Size consistency of a 2-RDM bound: the π electrons of difluorocarbene with its C–F3 bond stretched to 2.15 Å, far from 6 electrons in 4 orbitals of the nitrate ion with the three bonds at N each 40° out of plane

A. Difluorocarbene (CF₂, SMILES F[C]F, with its heavy atoms numbered from the left), with its C–F3 bond stretched from 1.30 to 2.15 Å. We keep 4 electrons in 3 localized RHF/6-31G* orbitals, and freeze the other 20. Filled in the mean field: 1 = p(F1), 2 = p(F3). Empty: 3 = p(C).

B. The nitrate ion (NO₃⁻, SMILES O=[N+]([O-])[O-], with its heavy atoms numbered from the left), with the three bonds at N each 40° out of plane. Bond lengths in Å: O1–N, N–O3 1.23; N–O4 1.24. We keep 6 electrons in 4 delocalized RHF/6-31G* orbitals, named by their main parts, and freeze the other 26. Filled in the mean field: 4 = π(O1–N) + π(N–O3) + π(N–O4), 5 = π(O1–N) + π(N–O3) − π(N–O4), 6 = π(O1–N) − π(N–O3). Empty: 7 = sp(O1) − sp(N) + sp(O3) + sp(O4).

H = Σ h_pq E_pq + ½ Σ (pq|rs)(E_pq E_rs − δ_qr E_ps), where E_pq = a_p†a_q + b_p†b_q, and a and b annihilate up and down electrons. Our bounds are for this finite model, defined by these rounded integrals, with h_pq = h_qp, (pq|rs) = (qp|rs) = (rs|pq) and all others zero. All energies are in millihartree.
h11 = −2048, h22 = −1761, h33 = −1253, h44 = −2788, h55 = −2135, h66 = −2135, h77 = −1970, h12 = 4, h13 = 118, h23 = 33, h47 = 44
(11|11) = 834, (11|22) = 191, (11|33) = 427, (22|22) = 877, (22|33) = 239, (33|33) = 589, (44|44) = 534, (44|55) = 437, (44|66) = 437, (44|77) = 553, (55|55) = 524, (55|66) = 385, (55|77) = 440, (66|66) = 524, (66|77) = 440, (77|77) = 641
(13|13) = 71, (23|23) = 8, (45|45) = 75, (46|46) = 75, (47|47) = 112, (56|56) = 70, (57|57) = 50, (67|67) = 50
(11|12) = −6, (11|13) = −144, (11|23) = 17, (22|12) = −6, (22|13) = 13, (22|23) = −63, (33|12) = 4, (33|13) = 48, (33|23) = 26, (44|47) = 40, (55|45) = −68, (55|47) = −49, (55|57) = 55, (66|45) = 68, (66|47) = −49, (66|57) = −55, (77|47) = 78
(12|13) = 4, (12|23) = 1, (13|23) = 3, (45|57) = −57, (46|56) = 68, (46|67) = −57, (56|67) = −55

A and B are so far apart that they don't interact, but we treat them as one system, so N = 10. Does the error of a lower bound add over the two, and how cheaply can we bound the energy E of the lowest singlet to within 0.1, using no density matrix that covers a whole molecule? The variational 2-RDM (two-electron reduced density matrix) lower bound, or bootstrap, is a semidefinite program. Its unknowns are the one- and two-body moments (expectation values), and it minimizes ⟨H⟩ under conditions that the true state meets. The moments that it finds, the minimizer, need not be those of any state. They can be taken real, and averaged over spin rotations, the changes of orbitals' signs that leave H unchanged and a common phase of A's orbitals. We start with the sum rules ⟨N⟩ = 10, ⟨E_pq N⟩ = 10⟨E_pq⟩ and ⟨S²⟩ = 0, and with ⟨O†O⟩ ≥ 0 for every O that removes two electrons (the P condition), adds two (Q) or moves one (G). At each step we try further conditions, going on to larger ones, up to a limit, if none gains much. We shortlist them by their results, and from that list keep the cheapest that meets the target, or else the cheapest that gains at least two thirds as much as the best.

For orbital 1, say, α1 = a1†a1, β1 = b1†b1, α1′ = 1 − α1, n1 = E11, m1 = 2 − n1, S1 is its spin, and s1 and d1 project on single and double occupation. A configuration lists the number of electrons in each orbital. The upper bound comes from a trial state, here the lowest singlet eigenvector, at −13095.026. Its main configurations, with their weights rounded down, are 2202220 99.0%, 2200222 0.31%, 0222220 0.26%, 2202202 0.15%, 2202022 0.15%, 1212220 0.07%. Numbers are computed in floating point unless they are called proved. Proved bounds are rounded outwards. Unproved energies and gains can be off by 1 in their last digit, as we round them so that they add up. Working uses the printed numbers, an expectation value given without working uses the unrounded moments, and a 0 may be a small number rounded.

The best way to share the electrons is A with 4 electrons and spin 0, at −5146.7617, and B with 6 electrons and spin 0, at −7948.2647. On each alone, P, Q and G leave gaps of 0.000 and 0.000, which add up to 0.000. H has no terms that link A and B, so equally good minimizers can differ in the moments that do, and a difference or violation there may cost no energy.

Step 1. P, Q and G give −13095.988, which leaves a gap of 0.962. We show a few of the moments, rounded, in units of 10⁻⁴. We mostly pick ones that differ a lot from the trial state's, or that a test below depends on.
moment | meaning | trial state | minimizer
d7 | orbital 7 doubly occupied | 63 | 78
n3 | electrons in p(C) of A | 62 | 423
m1n3 | holes in p(F1) of A times electrons in p(C) of A | 114 | 160
m2n3 | holes in p(F3) of A times electrons in p(C) of A | 2 | 120
S3·S6 | spin correlation of p(C) of A and orbital 6 | 0 | −118
S3·S7 | spin correlation of p(C) of A and orbital 7 | 0 | −39
E76² | a pair from orbital 6 to orbital 7 | −781 | −946
Against the trial state, the minimizer changes the terms of H that move no electrons by +1.16. Among the others, it saves most on moving a pair from orbital 6 to orbital 7 (−0.82), then a pair from orbital 5 to orbital 7 (−0.82), then an electron from orbital 5 to orbital 7 (−0.32).
With K = n3 + n7 electrons excited, ⟨K(K − 1)⟩/⟨K⟩ would be 1 for double excitations alone. It is 0.96 in the trial state and 1.27 in the minimizer, whose excitations come in larger bunches.

From the trial state to the minimizer, A's mean number of electrons goes 4.0000 → 4.0280, its variance 0.0000 → 0.0108 and its squared spin 0.0000 → 0.0334. A's energy changes by +0.267, and B's by −1.229.

To find the numbered tests, we scan thousands of simple inequalities at the minimizer, and pick a few that it breaks, favouring short ones with a large estimated gain.

(1) X = α3 + β3 − β1′ − α2′ takes integer values, so X(X − 1) ≥ 0.
⟨½X(X − 1)⟩ = ⟨β1′ + α2′ + β1′α2′ − β1′α3 − β1′β3 − α2′α3 − α2′β3 + α3β3⟩ = 42 + 30 + 0 − 38 − 42 − 30 − 30 + 27 = −41, which is impossible. The trial state gives 0.1.

(2) The spin of p(C) of A can couple to orbital 7 only while that holds one electron, and S3·S7 is −¾ in a singlet and ¼ in a triplet. So S3·S7 ≥ −¾ s7.
⟨¾ s7 + S3·S7⟩ = ¾(11) + (−39) ≈ −31, which is impossible. The trial state gives 0.3.

Erdahl's T1 condition is ⟨O†O + OO†⟩ ≥ 0 for any sum O of products of three annihilators. The three-body terms cancel. T2 is like T1, but for products of a creator followed by two annihilators. Braces limit O to some orbitals. Three sets in braces give the orbitals for each of O's three factors. Doublet or quartet limits O to that spin. We can ask that a few orbitals have a positive reduced density matrix, with only the electron numbers and spins that the other orbitals can complete. Its higher moments are new unknowns, shared with any other condition on those orbitals.
A condition's cost is its number of Lagrange multipliers: one for an equation or inequality, and r(r + 1)/2 for each spin block with r rows, which makes 3724 for P, Q and G. Its least eigenvalue is that of its matrix at the current minimizer, in the moments' units, with a row for each distinct product of operators. Its gain is the rise in the bound when we add it and solve again. A density matrix has a row for each allowed state. Higher moments are chosen to make the least eigenvalue as large as possible, even where kept conditions share them.
We usually include T1 or T2 on one whole molecule, drawn at random. To search for good orbitals for another condition, we estimate the gains of many choices, solve with up to three of the most promising, and list the best. Other candidates may just take the orbitals of a numbered test. In all we solve with 14 conditions, and list 9.
condition | cost | least eigenvalue | gain
(2) alone | 1 | – | 0.170
(1) alone | 1 | – | 0.622
density matrix of {3,7} | 15 | −6.3 | 0.179
T1 on {1,3}{1,3}{2,3} | 22 | −29 | 0.625
(1) for every choice of orbitals | 105 | – | 0.653
density matrices of {1,3,7} and {5,6,7} | 182 | −4.6 | 0.486
quartet T2 on {3,5,6,7} | 300 | −32 | 0.698
T2 on {4,7}†{3,7}{3,4,5,6} | 570 | −26 | 0.290
T2 on {4,5,6,7} | 2380 | −29 | 0.792
We keep (1) alone, and the gap falls to 0.340.

Step 2.
moment | meaning | trial state | minimizer
n3 | electrons in p(C) of A | 62 | 151
m5n7 | holes in orbital 5 times electrons in orbital 7 | 61 | 141
m6n7 | holes in orbital 6 times electrons in orbital 7 | 61 | 141
n3n7 | electrons in p(C) of A times electrons in orbital 7 | 1 | 152
S3·S5 | spin correlation of p(C) of A and orbital 5 | 0 | −31
⟨K(K − 1)⟩/⟨K⟩ is 1.73, against 0.96 in the trial state.

A's mean number of electrons goes 4.0000 → 4.0086, its variance 0.0000 → 0.0082 and its squared spin 0.0000 → 0.0067. A's energy changes by −0.004, and B's by −0.336.

(3) X = α4′ + β5′ + β6′ − α7 takes integer values, so X(X − 1) ≥ 0.
⟨½X(X − 1)⟩ = ⟨α7 + α4′β5′ + α4′β6′ − α4′α7 + β5′β6′ − β5′α7 − β6′α7⟩ = 68 + 6 + 6 − 33 + 23 − 36 − 36 = −2, which is impossible. The trial state gives 0.

(4) The spin of p(C) of A can couple to orbital 5 only while that holds one electron. So S3·S5 ≥ −¾ s5.
⟨¾ s5 + S3·S5⟩ = ¾(30) + (−31) = −8.5, which is impossible. The trial state gives 0.

We solve with 14 conditions, and list 9.
condition | cost | least eigenvalue | gain
(4) alone | 1 | – | 0.016
(3) alone | 1 | – | 0.029
(4) for every choice of orbitals | 42 | – | 0.109
quartet T2 on {3,5,6} | 45 | −11 | 0.286
T2 on {4,5,6}†{3}{4,5,6} | 216 | −16 | 0.297
T1 on {4,5,6,7} | 220 | −15 | 0.260
doublet T2 on {5,6}†{5,6}{4,5,6,7} | 300 | −13 | 0.162
T2 on {1,2,3} | 423 | 0.02 | 0.000
T2 on {4,5,6,7} | 2380 | −18 | 0.330
We keep quartet T2 on {3,5,6}, and the gap falls to 0.054.

In place of our additions, the density matrices of {1,2,3} and {4,5,6,7} would treat each molecule exactly, cost 598 and leave 0.000. Since H conserves A's number of electrons, we could also fix it with further sum rules, and take the least of the bounds for all possible numbers. For those nearest the trial state's, P, Q and G alone then give −11911.730 for 3, −13095.026 for 4 and −13002.918 for 5.

T2′ extends T2 by letting each of its two squares add its own single annihilators, on any of the same orbitals, to O.
Our two additions cost 46, and meet the target. Leaving out each addition in turn would lose 0.752 and 0.286. For comparison, P, Q and G would leave 0.142 with all of T1 at a cost of 6958, or 0.000 with all of T2′ at a cost of 74781.

For the conditions that we kept, the Lagrange multipliers write H as a constant plus terms with nonnegative expectation values (a sum-of-squares certificate, too long to print). Rounding them and the trial state, checking in exact arithmetic and rounding the result outwards proves −13095.081 ≤ E ≤ −13095.026.
Evaluating the certificate in the trial state shows where the remaining gap is, rounded so as to add up: 0.040 in P, 0.002 in Q, 0.004 in G and 0.008 in (1). The other condition has under 0.001.